How much do the electrons of Au⁹⁺ repel?

The gold ion Au⁹⁺ has 70 electrons and a fixed nucleus, with H = Σᵢ(−½∇ᵢ² − 79/rᵢ) + W (continuum, nonrelativistic, atomic units), where W sums 1/rᵢⱼ over 2415 pairs. Bound ⟨W⟩ and ⟨Σ1/rᵢ⟩ in an exact ground state, of energy E.

Bounds are rounded outwards (lower ones down, upper ones up). The gap and percentages come from the printed numbers.

The Hartree–Fock determinant [Xe] 4f¹⁴ 5d² ³F gives E ≤ −17843. So for any number t, a lower bound L on H + tW gives, in the ground state, t⟨W⟩ ≥ L − E ≥ L + 17843. Smearing the 70 electrons to Gaussians of width s lowers their repulsion, and their difference from a screening charge (charges q shaped like exp(−r²/a²)) has a positive Coulomb energy. Dropping that square gives Onsager's inequality W ≥ Σᵢu(rᵢ) − D, with u(r) = maxₛ[Σq erf(r/√(a² + s²))/r − 1/(√(2π)s)] and D = ΣΣqq′/√(π(a² + a′²)). That leaves independent electrons, whose lowest levels we add up. At t = 0, (q, a) = (3.7, 0.027), (14.4, 0.098), (30.9, 0.3), (20.7, 0.71) gives D ≤ 6694.80 (the unrounded sum of self-energies near 202, 844, 1270, 241 and cross terms near 591, 428, 122, 1591, 469, 936). At a few radii, with one term for each Gaussian and the smeared electron's self-energy last, adding the terms as rounded:

r | best s | u(r) | screened charge 79 − ru
0.01 | 0.014 | 132 + 164 + 116 + 33 − 28 = 417 | 74.8
0.03 | 0.018 | 100 + 158 + 116 + 33 − 22 = 385 | 67.5
0.1 | 0.038 | 36.9 + 118.3 + 111.2 + 32.6 − 10.5 = 288.5 | 50.2
0.3 | 0.090 | 12.3 + 47.9 + 84.9 + 30.8 − 4.4 = 171.5 | 27.6
1 | 0.32 | 3.70 + 14.40 + 30.86 + 19.26 − 1.25 = 66.97 | 12.0
3 | 1.2 | 1.23 + 4.80 + 10.29 + 6.88 − 0.33 = 22.87 | 10.4

Lower bounds on the filled levels of −½∇² − 79/r + u are 1s² −2718.36, 2s² −463.07, 2p⁶ −447.10, 3s² −114.51, 3p⁶ −106.63, 3d¹⁰ −91.50, 4s² −29.67, 4p⁶ −26.17, 4d¹⁰ −19.63, 4f¹⁴ −10.76, 5s² −9.29, 5p⁶ −8.06, 5d² −5.94, so E ≥ −11471.38 − 6694.80 ≥ −18167. That gap, 324 or 1.8% of the upper bound's size, gets divided by t, so t can't be small, while a large t distorts the atom.

The ground state's kinetic energy is |E| (virial theorem), so rescaling it gives the sharper 2|E| − t⟨W⟩ ≤ 2√(|E||L|). As |E| − √(|E||L|) grows with |E| here, 17843 may stand for |E|. The table shows both versions.

t | L | ⟨W⟩, plain | ⟨W⟩, rescaled
−1 | −26213 | ≤ 8370 | ≤ 7568
−0.95 | −25732 | ≤ 8305 | ≤ 7547
−0.7 | −23446 | ≤ 8005 | ≤ 7459
−0.5 | −21764 | ≤ 7842 | ≤ 7453
−0.3 | −20217 | ≤ 7914 | ≤ 7667
−0.2 | −19496 | ≤ 8265 | ≤ 8082
−0.1 | −18812 | ≤ 9690 | ≤ 9562
0.07 | −17739 | ≥ 1485 | ≥ 1487
0.15 | −17279 | ≥ 3760 | ≥ 3790
0.2 | −17011 | ≥ 4160 | ≥ 4209
0.3 | −16527 | ≥ 4386 | ≥ 4470
0.5 | −15727 | ≥ 4232 | ≥ 4365
0.7 | −15067 | ≥ 3965 | ≥ 4133

At t = −0.5, with u and D multiplied by 0.5, (q, a) = (2.9, 0.023), (11.8, 0.078), (33.9, 0.22), (21.3, 0.46) gives 0.5D ≤ 4301.32 (the unrounded sum of self-energies near 72.9, 356, 1042, 197 and cross terms near 237, 251, 75.7, 967, 304, 799) and, per electron, the lower bounds 1s² −2888.45, 2s² −595.26, 2p⁶ −586.19, 3s² −210.26, 3p⁶ −205.26, 3d¹⁰ −195.74, 4s² −97.82, 4p⁶ −95.12, 4d¹⁰ −90.02, 4f¹⁴ −82.94, 5s² −55.71, 5p⁶ −54.29, 5d² −51.66, so H + tW ≥ −17462.24 − 4301.32 ≥ −21764. Hence ⟨W⟩ ≤ 2(17843 − √(17843 × 21764))/(−0.5) ≤ 7453.

At t = 0.3, with u and D multiplied by 1.3, (q, a) = (4.3, 0.03), (15.5, 0.11), (25.6, 0.35), (16.5, 1.1) gives 1.3D ≤ 6426.23 (the unrounded sum of self-energies near 320, 1133, 971, 128 and cross terms near 857, 460, 94.6, 1587, 339, 537) and, per electron, the lower bounds 1s² −2655.98, 2s² −421.35, 2p⁶ −401.55, 3s² −91.90, 3p⁶ −82.85, 3d¹⁰ −65.57, 4s² −17.38, 4p⁶ −13.85, 4d¹⁰ −7.48, 5s² −1.53, 5p⁶ −0.58, 16 at the edge of the continuum −0.01, so H + tW ≥ −10099.92 − 6426.23 ≥ −16527. Hence ⟨W⟩ ≥ 2(17843 − √(17843 × 16527))/0.3 ≥ 4470.

So 4470 ≤ ⟨W⟩ ≤ 7453, around the determinant's 6432. The width is 46% of that value and 9.2 times the energy gap, and rescaling removed 14% of the plain interval. The virial theorem also gives 79⟨Σ1/rᵢ⟩ = ⟨W⟩ + 2|E|, so ⟨Σ1/rᵢ⟩ is between (4470 + 35686)/79 ≥ 508 and (7453 + 36334)/79 ≤ 555. The determinant has 2 × 78.5 + 2 × 18.5 + 6 × 18.5 + 2 × 7.2 + 6 × 7.1 + 10 × 7.0 + 2 × 3.1 + 6 × 3.0 + 10 × 2.9 + 14 × 2.5 + 2 × 1.3 + 6 × 1.3 + 2 × 1.1 ≈ 533, subshell by subshell. The ratio of repulsion to nuclear attraction, ⟨W⟩/(⟨W⟩ + 2|E|), lies between 0.109 and 0.173.